Temple and Schur bounds for Cr₄ as a triangle with a dangling site

All 4 sites are Cr³⁺ (s = 3/2). H = Σ J Sᵢ·Sⱼ over 4 bonds (model values, cm⁻¹):
J = 10 on 3–4
J = 5 on 1–2, 1–3
J = 4 on 2–3
Bound E(S), the lowest energy of total spin S, and find the ground state's spin.

Bounds are rounded outwards (lower ones down, upper ones up), and the squared elements w and the terms of Schur's sum are rounded up. Errors and differences come from the printed numbers.

With S(…) summing spins, H is H₀ = 5 S₁·S₂ + 5 S(1,2,4)·S₃ plus V = −S₂·S₃ + 5 S₃·S₄. If S(1,2) and S(1,2,4) have spins a and b, H₀ has Kambe's levels ε = 2.5 a(a+1) − 2.5 b(b+1) + 2.5 S(S+1) − 28.125. Piece by piece,
  −S₂·S₃ ≥ −(3/2)×(3/2) = −2.25
  5 S₃·S₄ ≥ −5×(3/2)×(3/2 + 1) = −18.75
So V ≥ −2.25 − 18.75 = −21.

By Weyl, a sector's nth level is at least its nth ε − 21; ρ is this bound for n = 2. Its first Kambe state has ⟨H⟩ = η ≥ E, where each bond of V adds J × projection factors × the dot product of the groups it joins. V's squared elements w to other states follow from 6j symbols, and only nonzero ones are listed. Temple gives E ≥ η − Σw/(ρ − η) if η < ρ. The Schur complement gives E ≥ L if L < ρ and Σ w/(ε − 21 − L) ≤ η − L.

S = 0, 4 multiplets: (a, b) = (0, 3/2) at ε = −37.5, (1, 3/2) at −32.5, (2, 3/2) at −22.5, (3, 3/2) at −7.5.
  η = −37.5 + 0 + 5×(−15/4) = −56.25, and ρ = −53.5.
  To (1, 3/2) at −32.5: w = 75/16 = 4.6875
  Temple: E ≥ −56.25 − 4.6875/2.75 ≥ −57.955.
  Schur: L = −57.44 works, as 4.6875/3.94 ≤ 1.1898 ≤ 1.19.

S = 1, 9 multiplets: (a, b) = (1, 5/2) at ε = −40, (0, 3/2) at −32.5, (2, 5/2) at −30, (1, 3/2) at −27.5, …
  η = −40 − 1×(1/5)×(−21/4) + 5×(3/5)×(−21/4) = −54.7, and ρ = −53.5.
  To (0, 3/2) at −32.5: w = 9/8 = 1.125
  To (2, 5/2) at −30: w = 567/500 = 1.134
  To (1, 3/2) at −27.5: w = (−1 − 2×5)²×27/200 = 16.335
  To (2, 3/2) at −17.5: w = 9/250 = 0.036
  Temple: E ≥ −54.7 − 18.63/1.2 ≥ −70.225, worse than Weyl's −61.
  Schur: L = −57.1 works, as 1.125/3.6 + 1.134/6.1 + 16.335/8.6 + 0.036/18.6 ≤ 0.3125 + 0.186 + 1.8995 + 0.002 = 2.4 ≤ 2.4.

S = 2, 11 multiplets: (a, b) = (2, 7/2) at ε = −37.5, (1, 5/2) at −30, (0, 3/2) at −22.5, (3, 7/2) at −22.5, …
  η = −37.5 − 1×(2/7)×(−27/4) + 5×(3/7)×(−27/4) = −1401/28, between −50.03572 and −50.03571, and ρ = −51.
  To (1, 5/2) at −30: w < 1.3715
  To (3, 7/2) at −22.5: w < 0.30995
  To (2, 5/2) at −20: w = (−1 − 2×5)²×12/49 < 29.633
  To (3, 5/2) at −5: w < 0.0061225
  Temple fails, as η ≥ ρ.
  Schur: L = −53.147 works, as 1.3715/2.147 + 0.30995/9.647 + 29.633/12.147 + 0.0061225/27.147 ≤ 0.6388 + 0.03213 + 2.43954 + 0.00023 = 3.1107 ≤ 3.11128.

Diagonalization certifies −56.68177 ≤ E(0) ≤ −56.68176. Errors from that upper end, relative to η − E ≈ −56.25 + 56.68176 = 0.43176, with Schur and Ritz keeping the lowest Kambe states exactly:
  Weyl: ≥ −58.5 (421%)
  Temple: ≥ −57.955 (295%)
  1 state: ≥ −57.44 (176%), ≤ −56.25 (100%)
  2 states: ≥ −56.6859 (0.96%), ≤ −56.6789 (0.66%)
  3 states: ≥ −56.68177 (<0.01%), ≤ −56.68176 (<0.01%)
Second-order perturbation theory, −56.25 − 4.6875/5 ≈ −57.188, is too low by 117% of η − E.

For other spins Weyl gives E(3) ≥ −51 from (3, 9/2), E(4) ≥ −31 from (3, 9/2), E(5) ≥ −6 from (3, 9/2), and no less for the rest. That leaves S = 0 and 1 open. With every sector diagonalized, E(0) ≤ −56.68176 and any other spin has E ≥ −55.9573, so 0 is lowest, by at least 0.72446 cm⁻¹.